BC₄²⁸⁺ as an even chain of five: a lower bound from the local energy, built term by term

An electron moves around these fixed nuclei, with positions (x, y, z) in bohr:
  1: charge 5 at (0, 0, −1.529)
  2: charge 6 at (0, 0, −0.829)
  3: charge 6 at (0, 0, −0.129)
  4: charge 6 at (0, 0, 0.571)
  5: charge 6 at (0, 0, 1.271)
E is the ground-state energy. In atomic units, without the constant repulsion between the nuclei, H = −∇²/2 + V, where V is the sum over the nuclei of −(charge)/(distance from the nucleus). Write Δ for ∇².
A variational calculation with many Gaussians gives E ≈ −43.90 (computed). The task is to prove a lower bound without a basis set.

Terms that are alike share a coefficient, and are written as sums:
  Σ is over all the nuclei
  Σ_A is over nucleus 1
  Σ_B is over nucleus 2
  Σ_C is over nucleus 3
  Σ_D is over nucleus 4
  Σ_F is over nucleus 5
  Σ_K is over the pair (1, 2), 0.70 apart
  Σ_L is over the pair (2, 3), 0.70 apart
  Σ_M is over the pair (3, 4), 0.70 apart
  Σ_N is over the pair (4, 5), 0.70 apart
Inside a sum, a is the electron's distance from the first nucleus and b from the second. So |∇a| = 1 and Δa = 2/a, and c = ∇a·∇b is the cosine of the angle between the directions to the two nuclei. Also r² = x² + y² + z².

The local energy of φ = exp(−S) is
  W = Hφ/φ = V + ΔS/2 − |∇S|²/2.
For any state ψ, integration by parts gives ⟨ψ|H − W|ψ⟩ = ∫|∇ψ − ψ∇φ/φ|²/2 ≥ 0, so E ≥ inf W (Barta's inequality). Here S must be finite inside the region. It may have cusps, but no kink across a surface, which would add a delta function to W. W is concave in the coefficients of S, so optimizing them is a convex problem with one constraint for each configuration, and only a few constraints are active. Adding a multiple of f to S changes W at the rate Δf/2 − ∇S·∇f. It can raise the best bound by at most its coefficient times the sum of these rates, weighted by the active constraints' Lagrange multipliers. Limits are for ε → 0⁺. Where W diverges, the constraint is that its leading coefficient is not negative, and the rates are those of that coefficient. The rates use the printed coefficients. Multipliers and optimized values are only computed. The multipliers add up to 1, apart from those where W diverges, and negligible ones are left out. “Proved” means that W ≥ the bound was verified for all configurations by interval arithmetic on boxes, with 1/r as a coordinate far away, and with each pole bounded through its coefficient. Proved bounds are rounded down, and the gaps and their percentages come from the bounds and E as printed.

Start with S = α Σ_A(a) + β Σ_B(a) + γ Σ_C(a) + δ Σ_D(a) + η Σ_F(a), a product of orbitals on all the nuclei. W's poles at the nuclei must not be negative, so α ≥ 5, β ≥ 6, γ ≥ 6, δ ≥ 6 and η ≥ 6. But far away all the ∇a are parallel, so |∇S|² tends to at least 841, and the best bound is only −841/2. S needs each cusp only near its own nucleus.

Each new term comes from a scan of simple ones, with additive constants sized from the variational calculation. Every candidate in turn is added, with all the coefficients roughly optimized, and one is picked by how close its bound comes to the computed E, with a penalty for a long formula. The other candidates shown are sampled afterwards, favouring those that gain, but leaving out any that beat it or nearly tie. Pairs of the candidates shown are tried too, though some may be skipped. A pair is kept only if it looks clearly better than those tried that include the term picked and have no tiny coefficient. The search also tries dropping a term that it added earlier. These tries are reported only when they are adopted.

Round 1. About 380 candidates are tried for a term ζf, including these:
  f = Σ_M(ln(0.05 + ab)), Δf = Σ_M(2a/(b(0.05 + ab)) + 2b/(a(0.05 + ab)) + 2c/(0.05 + ab) − a²/(0.05 + ab)² − b²/(0.05 + ab)² − 2abc/(0.05 + ab)²).
  f = Σ_L(1/(a + b)), Δf = Σ_L(−2/(a(a + b)²) − 2/(b(a + b)²) + 4(1 + c)/(a + b)³).
  f = ln(Σ_A(exp(−5a)) + Σ_B(exp(−5a)) + 1.5 Σ_C(exp(−5a)) + Σ_D(exp(−5a)) + Σ_F(exp(−5a))).
  f = Σ_M(1/(a² + b²)), Δf = Σ_M(−12/(a² + b²)² + 8a²/(a² + b²)³ + 8b²/(a² + b²)³ + 16abc/(a² + b²)³).
  f = Σ_M(a/(a + b)), Δf = Σ_M(2/(a(a + b)) − 2(2 + c)/(a + b)² − 2a/(b(a + b)²) + 4a(1 + c)/(a + b)³).
  f = Σ_M((a − b)³), Δf = Σ_M(−6a²/b + 30a + 6b²/a − 30b − 12ac + 12bc).
With all the coefficients optimized again:
  f | best ζ | bound
  Σ_M(ln(0.05 + ab)) | 2.1 | −101.5
  Σ_L(1/(a + b)) | −6.4 | −119.9
  ln(Σ_A(exp(−5a)) + Σ_B(exp(−5a)) + 1.5 Σ_C(exp(−5a)) + Σ_D(exp(−5a)) + Σ_F(exp(−5a))) | −1.2 | −44.6
  Σ_M(1/(a² + b²)) | no gain (meaning under about 1% of what is left to gain)
  Σ_M(a/(a + b)) | no gain
  Σ_M((a − b)³) | no gain
Keep ln(Σ_A(exp(−5a)) + Σ_B(exp(−5a)) + 1.5 Σ_C(exp(−5a)) + Σ_D(exp(−5a)) + Σ_F(exp(−5a))), so that S = α Σ_A(a) + β Σ_B(a) + γ Σ_C(a) + δ Σ_D(a) + η Σ_F(a) + ζ ln(Σ_A(exp(−5a)) + Σ_B(exp(−5a)) + 1.5 Σ_C(exp(−5a)) + Σ_D(exp(−5a)) + Σ_F(exp(−5a))).
With ζ = −1.242, η = 0.8, δ = 0.24, γ = 0.04, β = 0.24 and α = 0.75, E ≥ −44.58 is proved, which leaves a gap of 0.68 to the computed E.

Round 2. About 380 candidates are tried for a term κf, including these:
  f = ln(Σ(1/(0.3 + a²))), for which, with m for the sum, ∇m = Σ((−2a/(0.3 + a²)²)∇a), Δm = Σ(8a²/(0.3 + a²)³ − 6/(0.3 + a²)²) and Δf = Δm/m − |∇m|²/m².
  f = Σ_M(ab/(a + b)), Δf = Σ_M(2a/(b(a + b)) + 2b/(a(a + b)) + 2c/(a + b) − 2a(2 + c)/(a + b)² − 2b(2 + c)/(a + b)² + 4ab(1 + c)/(a + b)³).
  f = Σ_N(1/(a + b)), Δf = Σ_N(−2/(a(a + b)²) − 2/(b(a + b)²) + 4(1 + c)/(a + b)³).
  f = ln(Σ(1/(0.03 + a²))), for which, with m for the sum, ∇m = Σ((−2a/(0.03 + a²)²)∇a), Δm = Σ(8a²/(0.03 + a²)³ − 6/(0.03 + a²)²) and Δf = Δm/m − |∇m|²/m².
With all the coefficients optimized again:
  f | best κ | bound
  ln(Σ(1/(0.3 + a²))) | no gain
  Σ_M(ab/(a + b)) | 0.084 | −44.54
  Σ_N(1/(a + b)) | no gain
  ln(Σ(1/(0.03 + a²))) | 0.015 | −44.48
Keep ln(Σ(1/(0.03 + a²))), so that S = α Σ_A(a) + β Σ_B(a) + γ Σ_C(a) + δ Σ_D(a) + η Σ_F(a) + ζ ln(Σ_A(exp(−5a)) + Σ_B(exp(−5a)) + 1.5 Σ_C(exp(−5a)) + Σ_D(exp(−5a)) + Σ_F(exp(−5a))) + κ ln(Σ(1/(0.03 + a²))).
With κ = 0.015, ζ = −1.252, η = 0.84, δ = 0.25, γ = 0, β = 0.3 and α = 0.72, E ≥ −44.5 is proved, which leaves a gap of 0.60.
At the optimum, the active constraints are:
  (1) (0.13, 0, 0.6), 0.13 from nucleus 4: multiplier 0.32
  (2) (0.26, 0, −0.29), 0.31 from nucleus 3: multiplier 0.21
  (3) (0.2, 0, 0.59), 0.20 from nucleus 4: multiplier 0.21
  (4) (0.03, 0, 0.27), 0.30 from nucleus 4: multiplier 0.19
  (5) (0.043, 0, −0.152), 0.049 from nucleus 3: multiplier 0.05
  (6) (0, 0, 1.6), 0.33 from nucleus 5: multiplier 0.02

Round 3. About 380 candidates are tried for a term νf, including these:
  f = Σ_N((a − b)³), Δf = Σ_N(−6a²/b + 30a + 6b²/a − 30b − 12ac + 12bc).
  f = ln(Σ(a)), for which, with m for the sum, ∇m = Σ((1)∇a), Δm = Σ(2/a) and Δf = Δm/m − |∇m|²/m².
  f = Σ_N(ln(0.05 + (a − b)²)), Δf = Σ_N(4(a − b)/(a(0.05 + (a − b)²)) − 4(a − b)/(b(0.05 + (a − b)²)) + 4(1 − c)/(0.05 + (a − b)²) + 8(a − b)²(c − 1)/(0.05 + (a − b)²)²).
  f = Σ_F(a²/(0.5 + a)), Δf = Σ_F(6/(0.5 + a) − 6a/(0.5 + a)² + 2a²/(0.5 + a)³).
  f = Σ_N(1/(a + b)).
  f = Σ_K(ab/(0.5 + a + b)), Δf = Σ_K(2a/(b(0.5 + a + b)) + 2b/(a(0.5 + a + b)) + 2c/(0.5 + a + b) − 2a(2 + c)/(0.5 + a + b)² − 2b(2 + c)/(0.5 + a + b)² + 4ab(1 + c)/(0.5 + a + b)³).
With all the coefficients optimized again:
  f | rates at (1), (2), (3), (4), (5), (6) | weighted sum | best ν | bound
  Σ_N((a − b)³) | −3.7, −0.20, −3.8, 3.3, 0.77, −3.0 | −1.4 | −0.074 | −44.43
  ln(Σ(a)) | −0.259, −0.992, −0.839, 1.81, 4.15, −4.36 | −0.0032 | no gain
  Σ_N(ln(0.05 + (a − b)²)) | −3.0, 0.28, 1.9, −5.9, −1.4, −5.4 | −1.8 | −0.052 | −44.41
  Σ_F(a²/(0.5 + a)) | 1.6, −2.3, 0.56, 0.65, −2.1, −2.9 | 0.11 | 0.87 | −44.45
  Σ_N(1/(a + b)) | −1.2, 1.1, 3.9, −0.30, 1.3, 8.4 | 0.84 | no gain
  Σ_K(ab/(0.5 + a + b)) | −0.68, 0.76, −0.49, 0.57, 2.0, −4.0 | −0.033 | no gain
Keep Σ_N(ln(0.05 + (a − b)²)), so that S = α Σ_A(a) + β Σ_B(a) + γ Σ_C(a) + δ Σ_D(a) + η Σ_F(a) + ζ ln(Σ_A(exp(−5a)) + Σ_B(exp(−5a)) + 1.5 Σ_C(exp(−5a)) + Σ_D(exp(−5a)) + Σ_F(exp(−5a))) + κ ln(Σ(1/(0.03 + a²))) + ν Σ_N(ln(0.05 + (a − b)²)).
With ν = −0.05, κ = 0.015, ζ = −1.245, η = 0.97, δ = 0.13, γ = 0.03, β = 0.3 and α = 0.757, E ≥ −44.43 is proved, which leaves a gap of 0.53.

So far, S = 0.757 Σ_A(a) + 0.3 Σ_B(a) + 0.03 Σ_C(a) + 0.13 Σ_D(a) + 0.97 Σ_F(a) − 1.245 ln(Σ_A(exp(−5a)) + Σ_B(exp(−5a)) + 1.5 Σ_C(exp(−5a)) + Σ_D(exp(−5a)) + Σ_F(exp(−5a))) + 0.015 ln(Σ(1/(0.03 + a²))) − 0.05 Σ_N(ln(0.05 + (a − b)²))
gives E ≥ −44.43. The gap is 1.2% of the binding energy, −E.

The search went further. Those steps are left out, as each gained little or was not proved, but they did lead to a better bound. The best one proved is E ≥ −44.39, which leaves a gap of 0.49, and comes from
  S = 0.834 Σ_A(a) + 0.23 Σ_B(a) + 0.12 Σ_D(a) + Σ_F(a) − 1.252 ln(Σ_A(exp(−5a)) + Σ_B(exp(−5a)) + 1.5 Σ_C(exp(−5a)) + Σ_D(exp(−5a)) + Σ_F(exp(−5a))) + 0.02 ln(Σ(1/(0.03 + a²))) − 0.05 Σ_N(ln(0.05 + (a − b)²)) − 0.0012z²/(0.05 + r²)².